A particle in a wavy disc with the harmonics 2, 3 and 5

A hard wall follows (0.6ρ cos t, ρ sin t), with ρ = 1 − 0.15 cos 2t + 0.05 cos 3t + 0.05 cos 5t. Bound the lowest eigenvalue λ of the continuum −∇² inside.

Bounds, including those on the sums u and v, are rounded outwards (lower ones down, upper ones up). Percentages come from the printed bounds.

The area is 0.60825π, so Faber–Krahn gives λ ≥ 9.507. In polar coordinates, these two sums solve −∇²ψ = k²ψ exactly, for k = 3.48 and 3.71:

u = J₀(3.48r) + 0.1 J₁(3.48r) cos θ − 1.1 J₂(3.48r) cos 2θ + 0.57 J₃(3.48r) cos 3θ + 0.28 J₄(3.48r) cos 4θ + 2.3 J₅(3.48r) cos 5θ
v = J₀(3.71r) + 0.18 J₁(3.71r) cos θ − J₂(3.71r) cos 2θ + 0.49 J₃(3.71r) cos 3θ + 0.09 J₄(3.71r) cos 4θ + 1.4 J₅(3.71r) cos 5θ

Along the part of the wall that symmetry doesn't repeat, with each term rounded to four decimals and left out if that gives zero:

t | r, θ | u on the wall | v on the wall
0° | 0.570, 0.0° | 0.2334 + 0.0578 − 0.3841 + 0.0720 + 0.0092 + 0.0156 = 0.0039 | 0.1583 + 0.1020 − 0.3777 + 0.0724 + 0.0037 + 0.0128 = −0.0285
15° | 0.583, 24.1° | 0.2074 + 0.0525 − 0.2637 + 0.0233 − 0.0011 − 0.0087 = 0.0097 | 0.1312 + 0.0922 − 0.2587 + 0.0234 − 0.0004 − 0.0071 = −0.0194
30° | 0.636, 43.9° | 0.1034 + 0.0399 − 0.0168 − 0.0624 − 0.0136 − 0.0199 = 0.0306 | 0.0241 + 0.0686 − 0.0163 − 0.0621 − 0.0054 − 0.0162 = −0.0073
45° | 0.766, 59.0° | −0.1276 + 0.0232 + 0.2414 − 0.1411 − 0.0142 + 0.0254 = 0.0071 | −0.2024 + 0.0366 + 0.2261 − 0.1373 − 0.0056 + 0.0204 = −0.0622
60° | 0.962, 70.9° | −0.3546 + 0.0066 + 0.4099 − 0.1756 + 0.0119 + 0.1547 = 0.0529 | −0.3887 + 0.0064 + 0.3529 − 0.1631 + 0.0045 + 0.1211 = −0.0669
75° | 1.118, 80.9° | −0.4021 − 0.0004 + 0.4073 − 0.1113 + 0.0595 + 0.1969 = 0.1499 | −0.3833 − 0.0034 + 0.3088 − 0.0979 + 0.0219 + 0.1499 = −0.0040
90° | 1.150, 90.0° | −0.3970 + 0.4000 + 0.0788 = 0.0818 | −0.3666 + 0.2911 + 0.0287 = −0.0468
105° | 1.093, 99.1° | −0.4026 − 0.0002 + 0.4270 + 0.1097 + 0.0565 − 0.1812 = 0.0092 | −0.3930 + 0.0025 + 0.3327 + 0.0974 + 0.0209 − 0.1386 = −0.0781
120° | 1.008, 109.1° | −0.3813 − 0.0044 + 0.3955 + 0.1861 + 0.0135 − 0.1859 = 0.0235 | −0.4011 − 0.0022 + 0.3308 + 0.1703 + 0.0051 − 0.1444 = −0.0415
135° | 0.883, 121.0° | −0.2837 − 0.0160 + 0.2518 + 0.1832 − 0.0221 − 0.0465 = 0.0667 | −0.3388 − 0.0214 + 0.2257 + 0.1737 − 0.0086 − 0.0368 = −0.0062
150° | 0.698, 136.1° | −0.0130 − 0.0370 − 0.0184 + 0.0772 − 0.0187 + 0.0305 = 0.0206 | −0.0923 − 0.0614 − 0.0176 + 0.0761 − 0.0074 + 0.0247 = −0.0779
165° | 0.522, 155.9° | 0.3311 − 0.0531 − 0.2275 − 0.0176 − 0.0007 + 0.0052 = 0.0374 | 0.2614 − 0.0953 − 0.2257 − 0.0178 − 0.0003 + 0.0043 = −0.0734
180° | 0.450, 180.0° | 0.4747 − 0.0566 − 0.2734 − 0.0390 + 0.0039 − 0.0051 = 0.1045 | 0.4156 − 0.1036 − 0.2742 − 0.0398 + 0.0016 − 0.0042 = −0.0046

A fine grid with a bound on the second derivative proves u ≥ 0.0037 and v ≤ −0.0033 on the whole wall. As v(0) = 1, a nodal domain of v lies inside, so λ ≤ 3.71² = 13.7641. If u were negative somewhere inside, that nodal domain would have the level 3.48², and so by Faber–Krahn an area of at least 0.4775π. For r ≤ 0.4, |Jₘ(x)| ≤ (x/2)ᵐ/m! gives u ≥ J₀(1.392) − 0.374 > 0. The remaining area 0.44825π is too small. So u is positive, and by Barta λ ≥ 3.48² = 12.1104. Linear programs for the coefficients, which must leave a margin for the gaps in the grid, give:

highest order | lower | upper | gap/upper | time
0 | 4.34 | none found | – | 0.2 s
1 | 4.37 | none found | – | 0.3 s
2 | 10.6 | 15.4 | 31% | 0.5 s
4 | 11.3 | 14.5 | 22% | 0.7 s
7 | 12.47 | 13.23 | 5.7% | 0.8 s
11 | 12.60 | 13.09 | 3.7% | 1.0 s
17 | 12.71 | 12.98 | 2.1% | 1.6 s

The best lower bound, 12.71, beats Faber–Krahn by 34%.